Rydberg blockade on a 9×8 array, at detuning Δ = 6

72 atoms sit on a square grid of spacing 1:
  1  2  3  4  5  6  7  8
  9 10 11 12 13 14 15 16
 17 18 19 20 21 22 23 24
 25 26 27 28 29 30 31 32
 33 34 35 36 37 38 39 40
 41 42 43 44 45 46 47 48
 49 50 51 52 53 54 55 56
 57 58 59 60 61 62 63 64
 65 66 67 68 69 70 71 72
A radius of 1.2 blockades 127 pairs. No such pair may be doubly excited. In units of half the Rabi frequency, H = −Σ σˣᵢ − Δk on the allowed configurations, where k counts excited atoms and Δ = 6. Bound the lowest energy E₀.

Bounds, including those on Hψ/ψ, ⟨k⟩ and the cliques' levels, are rounded outwards (lower ones down, upper ones up). Widths come from the printed bounds.

Keeping the blockade only inside the cliques {1,2}, {3,4}, {5,6}, {7,8}, {9,17}, {10,18}, {11,19}, {12,20}, {13,21}, {14,15}, {16,24}, {22,23}, {25,26}, {27,28}, {29,30}, {31,32}, {33,41}, {34,42}, {35,36}, {37,38}, {39,40}, {43,44}, {45,53}, {46,54}, {47,55}, {48,56}, {49,50}, {51,52}, {57,58}, {59,60}, {61,69}, {62,70}, {63,71}, {64,72}, {65,66}, {67,68} enlarges the space, which can only lower the energy. Each clique is then a superatom whose drive grows as √size, with lowest level −(6 + √(36 + 4×2))/2 > −6.317, so E₀ ≥ −36×6.317 = −227.412. Keeping it inside the larger parts {1…24}, {25…48} and {49…72}, with 39,561, 39,561 and 39,561 states, certified diagonalization gives E₀ ≥ −73.948 − 73.948 − 73.948 = −221.844.

Off-diagonal elements are ≤ 0, so E₀ ≥ min Hψ/ψ for any ψ > 0 (Barta). The N(k) configurations with k excitations leave at most F(k) atoms free to be excited. Take ψ = 3.1ᵏ. Then Hψ/ψ (last column) is lowest for an excited set that leaves the most free:
k | N | F | −k/3.1 − 6k − 3.1F ≥
0 | 1 | 72 | −223.2
1 | 72 | 69 | −220.23
2 | 2429 | 66 | −217.25
3 | 51,084 | 64 | −217.37
4 | 751,761 | 62 | −217.5
5 | 8,238,066 | 59 | −214.52
6 | 69,854,909 | 57 | −214.64
7 | 470,262,258 | 55 | −214.76
8 | 2,559,099,153 | 53 | −214.89
9 | 11,405,779,062 | 51 | −215.01
10 | 42,040,864,507 | 48 | −212.03
11 | 129,091,335,162 | 46 | −212.15
12 | 332,048,601,820 | 44 | −212.28
13 | 718,473,029,096 | 42 | −212.4
14 | 1,311,947,375,517 | 40 | −212.52
15 | 2,026,706,713,276 | 38 | −212.64
16 | 2,653,839,440,976 | 36 | −212.77
17 | 2,950,232,968,200 | 34 | −212.89
18 | 2,788,333,299,305 | 32 | −213.01
19 | 2,243,561,309,068 | 30 | −213.13
20 | 1,539,190,688,200 | 28 | −213.26
21 | 901,968,387,058 | 26 | −213.38
22 | 452,491,964,859 | 24 | −213.5
23 | 194,884,723,410 | 22 | −213.62
24 | 72,311,117,768 | 21 | −216.85
25 | 23,210,589,420 | 19 | −216.97
26 | 6,474,725,655 | 17 | −217.09
27 | 1,577,068,688 | 15 | −217.21
28 | 336,800,995 | 13 | −217.34
29 | 63,229,176 | 11 | −217.46
30 | 10,428,132 | 10 | −220.68
31 | 1,500,264 | 8 | −220.8
32 | 184,706 | 6 | −220.93
33 | 18,708 | 4 | −221.05
34 | 1452 | 3 | −224.27
35 | 76 | 1 | −224.4
36 | 2 | 0 | −227.62
So this ψ gives E₀ ≥ −227.62. From above, ψ = 6.9ᵏ weights the rows by N×47.61ᵏ, mostly k = 33 (3.9%), k = 34 (14.4%), k = 35 (35.8%) and k = 36 (44.9%). The unrounded weights give ⟨k⟩ ≥ 35.1964, so E₀ ≤ −(6 + 2/6.9)⟨k⟩ ≤ −221.38.

Now let ψ be any function of k. Barta gives E₀ ≥ −223.68 if every ratio r(k) = ψ(k+1)/ψ(k) has F(k)r(k) ≤ 223.68 − 6k − k/r(k−1). Rounding each down:
  r(0) = 223.68/72 → 3.106
  r(1) = (223.68 − 6 − 1/3.106)/69 → 3.15
  r(2) = (223.68 − 12 − 2/3.15)/66 → 3.197
  r(3) = (223.68 − 18 − 3/3.197)/64 → 3.199
  then 3.2, 3.256, 3.26, 3.264, 3.268, 3.273, 3.346, 3.356, 3.366, 3.376, 3.388, 3.401, 3.415, 3.432, 3.451, 3.472, 3.497, 3.525, 3.559, 3.6, 3.476, 3.499, 3.544, 3.604, 3.685, 3.8, 3.578, 3.626, 3.809, 4.254, 3.895, 4.694
and finally 223.68 − 216 − 36/4.694 ≈ 0.011 ≥ 0. This is a tridiagonal eigenproblem with squared off-diagonals (k+1)F(k) = 72, 138, 198, 256, 310, 354, 399, 440, 477, 510, 528, 552, 572, 588, 600, 608, 612, 612, 608, 600, 588, 572, 552, 528, 525, 494, 459, 420, 377, 330, 310, 256, 198, 136, 105, 36. Rayleigh's upper bound replaces F(k) by its mean (k+1)N(k+1)/N(k), giving 72, 135, 189, 235, 274, 305, 330, 348, 361, 369, 372, 370, 366, 358, 348, 335, 321, 306, 290, 274, 258, 243, 228, 214, 201, 189, 178, 167, 158, 148, 138, 126, 110, 89.7, 64.1, 34.1.

Barta's and Rayleigh's bounds, each optimized separately, with parameters counted after symmetry and widths relative to the 5.38 that driving provably gains below −216:
  ψ(k), from the two tridiagonal eigenvalues (36 parameters, 4 s): [−223.68, −221.38], 43%
The larger parts do better from below, and narrow that to [−221.844, −221.38], 8.6%.

Elsewhere ψ(k) gives [−15.74, −14.72] at Δ = −4, [−48.10, −37.16] at Δ = 0, [−94.53, −84.27] at Δ = 2 and [−721.88, −721.69] at Δ = 20. For large Δ the ends approach −36Δ − 36/Δ and −36Δ − 34.1/Δ.